A strict-correlation bound on the ground state of three electrons hopping on 9 sites of a honeycomb lattice

A finite lattice model has three spin-½ electrons, at most two per site. Along two unit vectors at 60°, the sites are A (1,0), B (1,1), C (2,1), D (4,1), E (0,2), F (2,2), G (3,2), H (1,3), J (3,3):

  A
   B C   D
  E   F G
     H   J

The softened Coulomb pair energy 240/(r + 2) is rounded to w = 80, 64, 60, 52, 48, 44, 43, 38 at squared distances r² = 1, 3, 4, 7, 9, 12, 13, 19. A pair on one site has w = 120. A trap 8r² around F gives the rounded site energies v = A 56, B 24, C 8, D 24, E 32, F 0, G 8, H 8, J 24. With n_i counting the particles on site i, the Hamiltonian is Ĥ = T + Σ v_i n_i + W, where W is the total repulsion and T hops with amplitude −t = −8 along the bonds AB, BC, BE, CF, DG, FG, FH, GJ. E₀ is its lowest eigenvalue.

Bounds are rounded outwards (lower ones down, upper ones up). Gaps come from the printed numbers.

The pair energies are
    A   B   C   D   E   F   G   H   J
A 120  80  64  43  64  52  44  48  38
B     120  80  48  80  64  52  60  44
C         120  60  64  80  64  64  52
D             120  43  64  80  52  64
E                 120  60  48  64  43
F                     120  80  80  64
G                         120  64  80
H                             120  60
J                                 120

Upper bounds. Without hopping, a best configuration (list of occupied sites) is BDH, with repulsion 48 + 60 + 52 = 160 and site energy 56, so E₀ ≤ 216. A trial vector from diagonalizing 324 states of least |S_z| gives E₀ ≤ 185.92, with ⟨n⟩ = A 0.06, B 0.56, C 0.25, D 0.23, E 0.17, F 0.40, G 0.53, H 0.55, J 0.25. Gaps are relative to the 30.08 that hopping gains.

Lower bounds. For any potential u, Ĥ = (T + Σ (v_i + u_i) n_i) + (W − Σ u_i n_i). The first part describes free fermions, and is at least the sum of its lowest filled levels, which are rounded down here. The second is classical, and is at least its minimum over the 156 configurations.
1. Take u = 0. The filled levels sum to −2·11.18 + 2.96 = −19.40. The classical minimum is 143, at ADH. So E₀ ≥ 123.60 (gap 207%).
2. Take u = −v, which leaves bare hopping. The filled levels sum to −2·16.94 − 13.12 = −47.00. The classical minimum is 160 + 56 = 216, at BDH (tied with BGH, CDH, CGH and CHJ). So E₀ ≥ 169.00 (gap 56%).
3. Take the mean field of the trial occupations, Σ_{j≠i} w_ij ⟨n_j⟩ + 60⟨n_i⟩, rounded and shifted: u = (0, 15, 37, 13, 15, 45, 28, 24, 13). The filled levels sum to 2·22.23 + 27.92 = 72.38. The classical minimum is 159 − 65 = 94, at CEJ (tied with DEF and EFJ). So E₀ ≥ 166.38 (gap 65%).
4. Maximize over u, which is Kohn–Sham theory with the strictly correlated functional, and round: u = (0, 20, 36, 18, 11, 47, 38, 27, 14). The filled levels sum to 2·26.77 + 31.06 = 84.60. The classical minimum is 176 − 85 = 91, at AFG (tied with AGH, BDF, BFG, BFJ, BGH, CEG, CGH and DEF). So E₀ ≥ 175.60 (gap 34%).

Before u is rounded, mixtures of the free ground states and of the classical minima share one density, A 0.04, B 0.45, C 0.37, D 0.16, E 0.18, F 0.51, G 0.49, H 0.46, J 0.34 (uncertified). The determinant of the filled levels is itself a trial state, with energy at most 200.5. The gap of 10.32 has two sources: the trial vector lies 4.90 above step 4's sum of levels and 5.42 above its classical minimum. Eight of the vector's likeliest configurations are
configuration | repulsion W | Σu | W − Σu above its minimum | probability
BGH | 52 + 60 + 64 = 176 | 85 | 0 | 0.163
BFG | 64 + 52 + 80 = 196 | 105 | 0 | 0.094
CGH | 64 + 64 + 64 = 192 | 101 | 0 | 0.075
BDH | 48 + 60 + 52 = 160 | 65 | 4 | 0.072
BFJ | 64 + 44 + 64 = 172 | 81 | 0 | 0.065
BHJ | 60 + 44 + 60 = 164 | 61 | 12 | 0.057
BDF | 48 + 64 + 64 = 176 | 85 | 0 | 0.045
EFG | 60 + 48 + 80 = 188 | 96 | 1 | 0.037

Changing the hopping, with u optimized anew and each gap relative to that hopping's gain:
t | E₀ ≥, with u = 0 | E₀ ≥, best u | E₀ ≤ | gap
2 | 147.9 | 207.67 | 210.62 | 55%
5 | 137.1 | 191.84 | 199.48 | 46%
8 | 123.6 | 175.60 | 185.92 | 34%
15 | 88.1 | 135.90 | 149.94 | 21%
50 | −109.4 | −68.12 | −48.72 | 7.3%
200 | −986.6 | −947.93 | −926.08 | 1.9%